Temple's bound with a proved gap for benzimidazole in the Hubbard model

The molecule is C₇H₆N₂, with the SMILES c1ccc2[nH]cnc2c1. Its nine heavy atoms, numbered in that order, have one π orbital each, and the 10 bonds are 1–2–…–9, 1–9 and 4–8. The Hamiltonian is H = −t Σ hᵢⱼ + Σ εᵢnᵢ + U Σ nᵢ↑nᵢ↓, where hᵢⱼ = Σσ (c†ᵢσ cⱼσ + h.c.) hops along a bond. Here t = 1 and U = 0.5, so energies are in units of t. The site energy εᵢ is −1.75 on nitrogen 5, −0.5 on nitrogen 7, and 0 elsewhere.

With 10 π electrons and total spin 0, this finite lattice model has 5,292 multiplets, with energies E₀ ≤ E₁ ≤ …. We bound E₀ from both sides, using only products of the Hamiltonian with vectors.

Bounds are rounded outwards: lower ones (including Temple's ρ) down, and upper ones (the mean energies) up. Differences and percentages come from the printed numbers.

Temple's inequality says that a state with mean energy m and variance σ² gives E₀ ≥ m − σ²/(ρ − m), provided that m < ρ ≤ E₁. It follows from ⟨(H − E₀)(H − ρ)⟩ ≥ 0. A Ritz value for E₁ is an upper bound, so it can't serve as ρ. But the repulsion is positive, so no level Eⱼ falls as U grows, with the site energies held fixed, and at U = 0 all are known. The Hückel levels are −2.8282, −1.8598, −1.4881, −0.8492, −0.7037, 0.8242, 1.1616, 1.3628 and 2.1303. Listing their occupations from the lowest up, the free singlets begin:

level | occupations | energy
E₀ | 22222 | −15.4580
E₁ | 222211 | −13.9301
E₂ | 222121 | −13.7846
E₃ | 2222101 | −13.5927
E₄ | 2221201 | −13.4472
E₅ | 22221001 | −13.3915
E₆ | 22212001 | −13.2460
E₇ | 221221 | −13.1457
E₈ | 2212201 | −12.8083

The free E₁ gives ρ = −13.931, but at U = 0.5 the best trial state has m = −14.0402759, which leaves little room. So start from E₈ ≥ −12.809 and raise U in steps, with the start and the steps planned from the numerical low spectrum up to the final U. Eⱼ ≥ x means that at most j levels lie below x, so finding i of them in a window under x leaves at most j − i below the window, there and at all larger U. Residuals verify each value to 10⁻⁴ (0.03 s in all, without the planning).

U | known | eigenvalues found below that | conclusion
0.1 | E₈ ≥ −12.809 | −12.8534, −12.9488, −13.0887, −13.1399 | E₄ ≥ −13.140
0.15 | E₄ ≥ −13.140 | −13.1522 | E₃ ≥ −13.153
0.2 | E₃ ≥ −13.153 | −13.1964, −13.3319 | E₁ ≥ −13.332

So ρ = −13.332 is valid at U = 0.5, whereas such a chain from E₃ is estimated to end near −13.78. The trial states are Lanczos vectors grown from the free ground singlet, which has Σ⟨nᵢ↑nᵢ↓⟩ = 0.265 + 2×0.262 + 0.269 + 0.246 + 0.720 + 0.173 + 0.447 + 0.264 = 2.908, and so m ≈ −15.4580 + 0.5×2.908. The tridiagonal matrix begins with −14.00, −8.44, −7.62, −5.37, −4.89 on its diagonal and 0.43, 1.59, 2.64, 3.83 beside it. Lehmann's bound is Temple's for the vector of the same Krylov space that makes it highest. Widths are shares of the 0.0373 that m gains in all.

Lanczos steps | m ≥ E₀ | σ² | ρ − m | Temple | width | Lehmann | width
0 | −14.003 | 0.186 | 0.671 | −14.29 | 769% | −14.29 | 769%
1 | −14.037 | 0.0149 | 0.705 | −14.059 | 59% | −14.057 | 54%
2 | −14.0397 | 0.00292 | 0.7077 | −14.0439 | 11% | −14.0431 | 9.1%
3 | −14.04011 | 0.000758 | 0.70811 | −14.0412 | 2.9% | −14.04091 | 2.1%
4 | −14.04022 | 0.000249 | 0.70822 | −14.04058 | 0.97% | −14.04046 | 0.64%
6 | −14.0402699 | 0.000041 | 0.7082699 | −14.040328 | 0.16% | −14.040303 | 0.089%
8 | −14.0402759 | 0.0000065 | 0.7082759 | −14.040286 | 0.027% | −14.040281 | 0.014%

Taking E₀ ≈ −14.0402759, after no steps the upper bound is off by 0.037 and Temple's by 0.25. The inequality allows the admixed states to sit at ρ, 0.708 above E₀, while their typical excitation energy σ²/(m − E₀) is 0.186/0.037 ≈ 5.0. The numerical E₁ ≈ −12.459 in place of ρ would narrow Temple's last bracket by a factor of 2.23. Temple's last bound is −14.040286, and Lehmann's best gives −14.040281 ≤ E₀ ≤ −14.0402759. This singlet is nondegenerate, with the next at least 0.7082759 higher.